Traces of powers of H for the XYZ model on an open chain of three sites

Each site has a spin ½ with Pauli matrices X, Y, Z, and a string is a product of these. From symmetries and four moments of the spectrum, bound the lowest eigenvalue E₀ of
  (a) H = −2X₁X₂ − 2X₂X₃ − 3Y₁Y₂ − 3Y₂Y₃ + 2Z₁Z₂ + 2Z₂Z₃
  (b) H = 4X₁X₂ + 4X₂X₃ + Y₁Y₂ + Y₂Y₃ + 3Z₁Z₂ + 3Z₂Z₃
  (c) H = −X₁X₂ − X₂X₃ − 2Y₁Y₂ − 2Y₂Y₃ + 2Z₁Z₂ + 2Z₂Z₃

Bounds are rounded outwards (lower ones down, upper ones up). Percentages come from the rounded numbers as printed.

(a) Let τ be the trace divided by 8, which picks out the constant term. Then τ(H) = 0 and τ(H²) = 4 + 4 + 9 + 9 + 4 + 4 = 34. The commuting pairs give
  2(−2X₁X₂)(−2X₂X₃) = 8X₁X₃
  2(−2X₁X₂)(−3Y₁Y₂) = −12Z₁Z₂
  2(−2X₁X₂)(2Z₁Z₂) = 8Y₁Y₂
  2(−2X₂X₃)(−3Y₂Y₃) = −12Z₂Z₃
  2(−2X₂X₃)(2Z₂Z₃) = 8Y₂Y₃
  2(−3Y₁Y₂)(−3Y₂Y₃) = 18Y₁Y₃
  2(−3Y₁Y₂)(2Z₁Z₂) = 12X₁X₂
  2(−3Y₂Y₃)(2Z₂Z₃) = 12X₂X₃
  2(2Z₁Z₂)(2Z₂Z₃) = 8Z₁Z₃
so H² = 34 + 8X₁X₃ − 12Z₁Z₂ + 8Y₁Y₂ − 12Z₂Z₃ + 8Y₂Y₃ + 18Y₁Y₃ + 12X₁X₂ + 12X₂X₃ + 8Z₁Z₃. Pairing equal strings, τ(H³) = −2·12 − 2·12 − 3·8 − 3·8 + 2·(−12) + 2·(−12) = −144 and τ(H⁴) = 34² + 8² + 12² + 8² + 12² + 8² + 18² + 12² + 12² + 8² = 2312.

By Samuelson's inequality, a value taken by a fraction w of a list is within √(variance·(1/w − 1)) of its mean. With w = 1/8, E₀ ≥ −√(34·7) = −√238 ≥ −15.4273. But X₁X₂X₃ and Z₁Z₂Z₃ commute with H and anticommute with each other, so every level is at least double. Then w = 1/4 and E₀ ≥ −√102 ≥ −10.0996.

The same inequality holds for the spectrum of (H − 3)². For (H − a)², the mean is τ(H²) + a² and the variance is τ(H⁴) − τ(H²)² − 4aτ(H³) + 4a²τ(H²). Here the mean is 34 + 9 = 43 and the variance is 2312 − 1156 + 1728 + 1224 = 4108. So (E₀ − 3)² ≤ 43 + √(4108·3) = 43 + 2√3081, and E₀ ≥ −9.4103.

The best mixed state proportional to (H − b)² has as its energy the lower root of τ(H²)x² − τ(H³)x − τ(H²)². From 34x² + 144x − 1156 = 0, E₀ ≤ −8.3212. To do better, take the state (unnormalized, with Z = 1 on ↑):
  4|↑↑↓⟩ + 7|↑↓↑⟩ − 2|↑↓↓⟩ + 4|↓↑↑⟩ − 4|↓↑↓⟩ − 2|↓↓↑⟩ − |↓↓↓⟩ on sites 1, 2 and 3, with ⟨X₁X₂⟩ = ⟨X₂X₃⟩ = 32/53, ⟨Y₁Y₂⟩ = ⟨Y₂Y₃⟩ = 40/53, ⟨Z₁Z₂⟩ = ⟨Z₂Z₃⟩ = −32/53
This gives ⟨H⟩ = −2·(32/53) − 2·(32/53) − 3·(40/53) − 3·(40/53) + 2·(−32/53) + 2·(−32/53) = −496/53 ≤ −9.3584.

Hence −9.4103 ≤ E₀ ≤ −9.3584, a gap of 0.55% of the trial energy's depth below the spectrum's mean (at 0). Numerically (uncertified) E₀ ≈ −9.4031, so the upper bound has 86% of the slack.

(b) Here τ(H²) = 16 + 16 + 1 + 1 + 9 + 9 = 52. The commuting pairs give
  2(4X₁X₂)(4X₂X₃) = 32X₁X₃
  2(4X₁X₂)(Y₁Y₂) = −8Z₁Z₂
  2(4X₁X₂)(3Z₁Z₂) = −24Y₁Y₂
  2(4X₂X₃)(Y₂Y₃) = −8Z₂Z₃
  2(4X₂X₃)(3Z₂Z₃) = −24Y₂Y₃
  2(Y₁Y₂)(Y₂Y₃) = 2Y₁Y₃
  2(Y₁Y₂)(3Z₁Z₂) = −6X₁X₂
  2(Y₂Y₃)(3Z₂Z₃) = −6X₂X₃
  2(3Z₁Z₂)(3Z₂Z₃) = 18Z₁Z₃
so H² = 52 + 32X₁X₃ − 8Z₁Z₂ − 24Y₁Y₂ − 8Z₂Z₃ − 24Y₂Y₃ + 2Y₁Y₃ − 6X₁X₂ − 6X₂X₃ + 18Z₁Z₃. Pairing equal strings, τ(H³) = 4·(−6) + 4·(−6) − 24 − 24 + 3·(−8) + 3·(−8) = −144 and τ(H⁴) = 52² + 32² + 8² + 24² + 8² + 24² + 2² + 6² + 6² + 18² = 5408.

With w = 1/8, E₀ ≥ −√(52·7) = −2√91 ≥ −19.0788. Again every level is at least double. Then w = 1/4 and E₀ ≥ −2√39 ≥ −12.4900.

The same inequality holds for the spectrum of (H − 5)². Here the mean is 52 + 25 = 77 and the variance is 5408 − 2704 + 2880 + 5200 = 10784. So (E₀ − 5)² ≤ 77 + √(10784·3) = 77 + 4√2022, and E₀ ≥ −11.0271.

From 52x² + 144x − 2704 = 0, E₀ ≤ −8.7274. To do better, take the state:
  |↑↑↑⟩ − 2|↑↓↓⟩ + 4|↓↑↓⟩ − 2|↓↓↑⟩ on sites 1, 2 and 3, with ⟨X₁X₂⟩ = ⟨X₂X₃⟩ = −4/5, ⟨Y₁Y₂⟩ = ⟨Y₂Y₃⟩ = −12/25, ⟨Z₁Z₂⟩ = ⟨Z₂Z₃⟩ = −3/5
This gives ⟨H⟩ = 4·(−4/5) + 4·(−4/5) − 12/25 − 12/25 + 3·(−3/5) + 3·(−3/5) = −10.96.

Hence −11.0271 ≤ E₀ ≤ −10.96, a gap of 0.61% of the trial energy's depth below the spectrum's mean (at 0). Numerically E₀ ≈ −11.0193, so the upper bound has 88% of the slack.

(c) Here τ(H²) = 1 + 1 + 4 + 4 + 4 + 4 = 18. The commuting pairs give
  2(−X₁X₂)(−X₂X₃) = 2X₁X₃
  2(−X₁X₂)(−2Y₁Y₂) = −4Z₁Z₂
  2(−X₁X₂)(2Z₁Z₂) = 4Y₁Y₂
  2(−X₂X₃)(−2Y₂Y₃) = −4Z₂Z₃
  2(−X₂X₃)(2Z₂Z₃) = 4Y₂Y₃
  2(−2Y₁Y₂)(−2Y₂Y₃) = 8Y₁Y₃
  2(−2Y₁Y₂)(2Z₁Z₂) = 8X₁X₂
  2(−2Y₂Y₃)(2Z₂Z₃) = 8X₂X₃
  2(2Z₁Z₂)(2Z₂Z₃) = 8Z₁Z₃
so H² = 18 + 2X₁X₃ − 4Z₁Z₂ + 4Y₁Y₂ − 4Z₂Z₃ + 4Y₂Y₃ + 8Y₁Y₃ + 8X₁X₂ + 8X₂X₃ + 8Z₁Z₃. Pairing equal strings, τ(H³) = −8 − 8 − 2·4 − 2·4 + 2·(−4) + 2·(−4) = −48 and τ(H⁴) = 18² + 2² + 4² + 4² + 4² + 4² + 8² + 8² + 8² + 8² = 648.

With w = 1/8, E₀ ≥ −√(18·7) = −3√14 ≥ −11.2250. Again every level is at least double. Then w = 1/4 and E₀ ≥ −3√6 ≥ −7.3485.

The same inequality holds for the spectrum of (H − 5/2)². Here the mean is 18 + 25/4 = 97/4 and the variance is 648 − 324 + 480 + 450 = 1254. So (E₀ − 5/2)² ≤ 97/4 + √(1254·3) = 97/4 + 3√418, and E₀ ≥ −6.7513.

From 18x² + 48x − 324 = 0, E₀ ≤ −5.7805. To do better, start from the uniform mixture with Z₁Z₂ = −1, Y₁Y₂ = 1. With c = cos θ and s = sin θ, U = exp(iθG/2) has U†PU = cP + i·sPG if P anticommutes with G. Apply U in turn for
  G = Y₁X₂Z₃, c₁ = 4/5, s₁ = 3/5
  G = Z₁X₂Y₃, c₂ = 21/29, s₂ = −20/29
  G = Y₁Z₂X₃, c₃ = 40/41, s₃ = 9/41
Only products of the fixed strings have nonzero means in the starting state, so ⟨X₁X₂⟩ = c₁c₂ = 84/145, ⟨X₂X₃⟩ = −s₁s₂c₃ + c₁s₃ = 84/145, ⟨Y₁Y₂⟩ = c₁c₃ + s₁s₂s₃ = 20/29, ⟨Y₂Y₃⟩ = −s₂ = 20/29, ⟨Z₁Z₂⟩ = −c₂c₃ = −840/1189, ⟨Z₂Z₃⟩ = −s₁c₃ + c₁s₂s₃ = −840/1189. This gives ⟨H⟩ = −84/145 − 84/145 − 2·(20/29) − 2·(20/29) + 2·(−840/1189) + 2·(−840/1189) ≤ −6.7431.

Hence −6.7513 ≤ E₀ ≤ −6.7431, a gap of 0.12% of the trial energy's depth below the spectrum's mean (at 0). Numerically E₀ ≈ −6.74456, so the lower bound has 82% of the slack.